Casimir bounds for Mn₇ as a centred wheel with 6 spokes

Sites 1…6 are Mn³⁺ (s = 2); site 7 is Mn²⁺ (s = 5/2). H = Σ J Sᵢ·Sⱼ over 12 bonds (model values, cm⁻¹):
J = 20 on 1–7, 2–7, 3–7, 4–7, 5–7, 6–7
J = 10 on 1–2, 1–6, 2–3, 3–4, 4–5, 5–6
Bound E₀, the lowest of its 93,750 energies, by splitting H into solvable pieces.

Bounds are rounded outwards (lower ones down, upper ones up). Gaps, the slack and its shares come from the printed numbers.

If H is a sum of pieces, E₀ is at least the sum of their lowest eigenvalues. S(A) sums the spins on the sites A, so S(A)² = Σ s(s+1) + 2Σ Sᵢ·Sⱼ. Two such spins of sizes a and b, coupled to c (written a ⊗ b → c), have S(A)·S(B) = [c(c+1) − a(a+1) − b(b+1)]/2. Images are under the 12 symmetries generated by (2 6)(3 5) and (1 2 3 4 5 6).

Minimizing each bond, E₀ ≥ −6×10×2×(2 + 1) − 6×20×2×(5/2 + 1) = −1200. That would need S₇·S(1…6) = −6×7 = −42, below its minimum −32.5.

A star is a site with some of its neighbours. A linear program shares the couplings among stars:
  15 S₇·S(1…6) ≥ −15×(5/2)×(12 + 1) = −487.5
  5 S₁·S(2,6,7) ≥ −5×2×(13/2 + 1) = −75; likewise S₂·S(1,3,7), S₃·S(2,4,7), S₄·S(3,5,7), S₅·S(4,6,7) and S₆·S(1,5,7)
Pairs in several pieces get their full J: 2×5 = 10 on 1–2; 15 + 5 = 20 on 1–7 (and pairs equivalent by symmetry). So E₀ ≥ −487.5 − 6×75 = −937.5. No weights do better: ⟨Sᵢ·Sⱼ⟩ = −115/24 on 1–2, 1–6, 2–3, 3–4, 4–5, 5–6; −65/12 on 1–7, 2–7, 3–7, 4–7, 5–7, 6–7 obeys all such inequalities at this energy. But it makes S(1,2,7)² = 20.75 + 2×(−115/24 − 2×65/12) = −10.5, below its minimum 0.75.

Adding triangles:
  5 S(1,2,7)² ≥ 5×(1/2)×(3/2) = 3.75; likewise S(1,6,7)², S(2,3,7)², S(3,4,7)², S(4,5,7)² and S(5,6,7)²
Pairs in several pieces get their full J: 2×10 = 20 on 1–7 (and pairs equivalent by symmetry). Subtract the squares' s(s+1) terms, 60×6 + 30×8.75 = 622.5. So E₀ ≥ 6×3.75 − 622.5 = −600. Bicliques such as S(1,3)·S(2,7) gain nothing.

S(A)², S(B)² and S(A)·S(B) commute, so mixed pieces are solvable too, bonded or not:
  20 S₇·S(1…6) + (25/7) S(1…6)² is least at 5/2 ⊗ 7 → 9/2: 20×(−20) + (25/7)×56 = −200
  −(25/7) S(1,2)·S(4,5) + (10/7) S(1,2)² + (10/7) S(4,5)² is least at 4 ⊗ 4 → 8: −(25/7)×16 + (10/7)×20 + (10/7)×20 = 0 [3 images]
  −(25/7) S₁·S₃ ≥ −(25/7)×2×2 = −100/7; likewise S₁·S₅, S₂·S₄, S₂·S₆, S₃·S₅ and S₄·S₆
Pairs in several pieces get their full J: 50/7 + 20/7 = 10 on 1–2; 50/7 − 2×25/7 = 0 on 1–3, 1–4 (and pairs equivalent by symmetry). Subtract the squares' s(s+1) terms, (270/7)×6 = 1620/7. So E₀ ≥ −200 − 6×100/7 − 1620/7 = −3620/7.

Any state's mean energy bounds E₀ from above. A collinear state with 7 down frustrates 1–2, 1–6, 2–3, 3–4, 4–5, 5–6 and gives −6×100 + 6×40 = −360. In a coupled state Sᵢ acts as gᵢS(A) (projection theorem), with g = 1 at first. Joining A to B adds the energy K times the product S(A)·S(B), where K = Σ J gᵢgⱼ over the bonds between them:
  Align S(1,3,5) to 6: g = 1/3.
  Align S(2,4,6) to 6: g = 1/3.
  S(1,3,5) with S(2,4,6), 6 ⊗ 6 → 7: product (56 − 42 − 42)/2 = −14, K = 6×10×(1/3)×(1/3) = 20/3, energy −280/3; g scales by 1/2 and 1/2.
  S(1…6) with S₇, 7 ⊗ 5/2 → 9/2: product (24.75 − 56 − 8.75)/2 = −20, K = 6×20×(1/6) = 20, energy −400.
So E₀ ≤ −280/3 − 400 = −1480/3, with S = 9/2.

method | certified E₀ | relative gap to −497.91
12 bonds | ≥ −1200.00 | 141%
+ 81 stars | ≥ −937.50 | 88%
+ 6 triangles | ≥ −600.00 | 21%
+ 6 bicliques | ≥ −600.00 | 21%
10 pieces as above | ≥ −517.15 | 3.9%
SDP, ⟨O†O⟩ ≥ 0 for O linear in the spins (4 moments, <0.1 s) | ≥ −622.51 | 25%
SDP, O quadratic (34 moments, 0.1 s) | ≥ −501.37 | 0.69%
collinear | ≤ −360.00 | 28%
coupled | ≤ −493.33 | 0.92%
matrix-product state (69 multiplets kept, S = 9/2, 2 s) | ≤ −497.91 | 0

Uncertified ⟨Sᵢ·Sⱼ⟩, averaged over images, in the matrix-product state (coupled state in brackets): −1.63 (−1.56) on 1–2, −3.33 (−3.33) on 1–7. The last split's slack, −497.91 + 517.15 = 19.24, divides among its pieces by how far their means in that state (from unrounded correlations) exceed their minima:
piece | mean | minimum | share with images
−(25/7) S(1,2)·S(4,5) + (10/7) S(1,2)² + (10/7) S(4,5)² | 5.5 | 0 | 86%
−(25/7) S₁·S₃ | −13.83 | −100/7 | 14%
20 S₇·S(1…6) + (25/7) S(1…6)² | −200 | −200 | 0%